Bounds on BeLiH⁶⁺ (line, R = 1 bohr) carried over from other molecules

Two electrons move in the continuum around fixed nuclei: Be, H and Li lie on a line in that order, with spacing R, where R = 1. In atomic units Ĥ = h₁ + h₂ + 1/r₁₂, with h = −∇²/2 − 4/r_Be − 1/r_H − 3/r_Li. Energies omit the nuclear repulsion, 3/1 + 4/1 + 12/2 = 13. The point group is C∞v, of whose rotations about the z axis only multiples of 45° are used to sort the states. How well do certified results for other charges and sizes bound the energy E of its lowest singlet and triplet, with no new integral?

Bounds are rounded outwards (lower ones down, upper ones up), with L/κ and its weighted sum rounded down and the cost of missing charge up. Percentages come from the printed numbers.

Let another molecule have the certified lower bound L, and fit on some of these centres when enlarged κ times. Scaling gives κT − ΣZ/r + 1/r₁₂ ≥ L/κ with its charges Z, where T is the kinetic energy. From a library of solved molecules of comparable charge and size, a linear program picks some, with weights w that use no more repulsion than Ĥ has (Σw ≤ 1), and leave a share t = 1 − Σwκ ≥ 0 of T. If charges totalling z are missing once w is rounded down, they and tT are bounded like a hydrogenic atom, which costs z²/t for singlets and 5z²/(8t) for triplets. Then E is at least Σ wL/κ less that cost. Each row names a molecule, its charges and the centres that it is put on, and κ is the first two centres' distance here over that in the molecule (rounded up if irrational).

singlets of diatomics | L | κ | Z at Be | Z at H | Z at Li | L/κ | w
Li₂⁴⁺ (3, 3) on Be, H | −13.512 | 1/1.25 = 0.8 | 3 | 3 | 0 | −16.890 | 1/3
Li₂⁴⁺ (3, 3) on Be, Li | −10.670 | 2/3 = 2/3 | 3 | 0 | 3 | −16.005 | 1/3
C₂¹⁰⁺ (6, 6) on Be, Li | −44.857 | 2/1.25 = 1.6 | 6 | 0 | 6 | −28.036 | 0.25
C₂¹⁰⁺ (6, 6) on Be, Li | −43.354 | 2/1.5 = 4/3 | 6 | 0 | 6 | −32.516 | 1/12
weighted sum |  | 1 | 4 | 1 | 3 | −20.6837 | 1

No charge is missing, so E ≥ −20.6837.

singlets of up to three centres | L | κ | Z at Be | Z at H | Z at Li | L/κ | w
LiHeH⁴⁺ (3, 1, 2) on Be, H, Li | −10.603 | 1/1.25 = 0.8 | 3 | 1 | 2 | −13.254 | 10/23
LiHe₂⁵⁺ (3, 2, 2) on Be, H, Li | −10.387 | 1/2 = 0.5 | 3 | 2 | 2 | −20.774 | 4/23
BeHe₂⁶⁺ (4, 2, 2) on Be, H, Li | −19.918 | 1/1 = 1 | 4 | 2 | 2 | −19.918 | 1/23
Be₂Li⁹⁺ (4, 3, 4) on Be, H, Li | −23.817 | 1/1.25 = 0.8 | 4 | 3 | 4 | −29.772 | 1/23
CB⁹⁺ (6, 5) on Be, Li | −40.480 | 2/1.25 = 1.6 | 6 | 0 | 5 | −25.300 | 7/23
weighted sum |  | 1 | 4 | 1 | 3 | −19.2360 | 1

No charge is missing, so E ≥ −19.2360. From above, the library's best singlet trial function for this shape, that of BeHeH⁵⁺ (4, 1, 2) on Be, H, Li, with κ = 1, has T ≤ 13.492, 1/r₁₂ ≤ 2.163 and Σ1/r ≥ 7.302 at Be, 2.107 at H and 1.029 at Li, so E ≤ 13.492 + (2.163 − 4·7.302 − 2.107 − 3·1.029) ≤ −18.747.

triplets of diatomics | L | κ | Z at Be | Z at H | Z at Li | L/κ | w
Li₂⁴⁺ (3, 3) on Be, H | −12.860 | 1/1.25 = 0.8 | 3 | 3 | 0 | −16.075 | 1/3
Li₂⁴⁺ (3, 3) on Be, Li | −10.670 | 2/3 = 2/3 | 3 | 0 | 3 | −16.005 | 1/3
C₂¹⁰⁺ (6, 6) on Be, Li | −44.837 | 2/1.25 = 1.6 | 6 | 0 | 6 | −28.024 | 0.25
C₂¹⁰⁺ (6, 6) on Be, Li | −43.352 | 2/1.5 = 4/3 | 6 | 0 | 6 | −32.514 | 1/12
weighted sum |  | 1 | 4 | 1 | 3 | −20.4089 | 1

No charge is missing, so E ≥ −20.4089.

triplets of up to three centres | L | κ | Z at Be | Z at H | Z at Li | L/κ | w
LiHeH⁴⁺ (3, 1, 2) on Be, H, Li | −9.839 | 1/1.25 = 0.8 | 3 | 1 | 2 | −12.299 | 0.546
Li₂He⁶⁺ (3, 2, 3) on Be, H, Li | −13.458 | 1/1.5 = 2/3 | 3 | 2 | 3 | −20.187 | 0.156
Be₂Li⁹⁺ (4, 3, 4) on Be, H, Li | −28.916 | 1/0.8 = 1.25 | 4 | 3 | 4 | −23.133 | 0.046
CB⁹⁺ (6, 5) on Be, Li | −38.546 | 2/1.25 = 1.6 | 6 | 0 | 5 | −24.092 | 0.046
NB¹⁰⁺ (7, 5) on Be, Li | −45.865 | 2/1.25 = 1.6 | 7 | 0 | 5 | −28.666 | 0.203
weighted sum |  | 0.9967 | 3.987 | 0.996 | 2.989 | −17.8560 | 0.997

With z = 0.013 + 0.004 + 0.011 and t = 0.0033, E ≥ −17.8560 − 0.1485 = −18.0045. From above, the library's best triplet trial function for this shape, that of LiHeH⁴⁺ (3, 1, 2) on Be, H, Li, with κ = 0.8, has T ≤ 6.461, 1/r₁₂ ≤ 0.475 and Σ1/r ≥ 3.469 at Be, 1.868 at H and 2.248 at Li, so E ≤ 6.461/0.8² + (0.475 − 4·3.469 − 1.868 − 3·2.248)/0.8 ≤ −17.420.

Solving this system directly shows the losses. In brackets is each bound's distance from the direct upper bound, relative to the ionization energy (the ion's ground energy, from a separate trial function, less this level's upper bound: −10.533 + 18.762 = 8.229 for ¹Σ⁺, −10.533 + 17.614 = 7.081 for ³Σ⁺):

spin | direct enclosure | direct, without electron repulsion | carried lower bounds | carried upper bound
singlet | [−18.7626111, −18.7625422] | −21.076 (28%) | −20.6837 (23%), −19.2360 (5.8%) | −18.747 (0.19%)
triplet | [−17.6142090, −17.6141656] | −18.178 (8.0%) | −20.4089 (39%), −18.0045 (5.5%) | −17.420 (2.7%)

The carried bounds alone put the triplet at least 0.7425 above the singlet.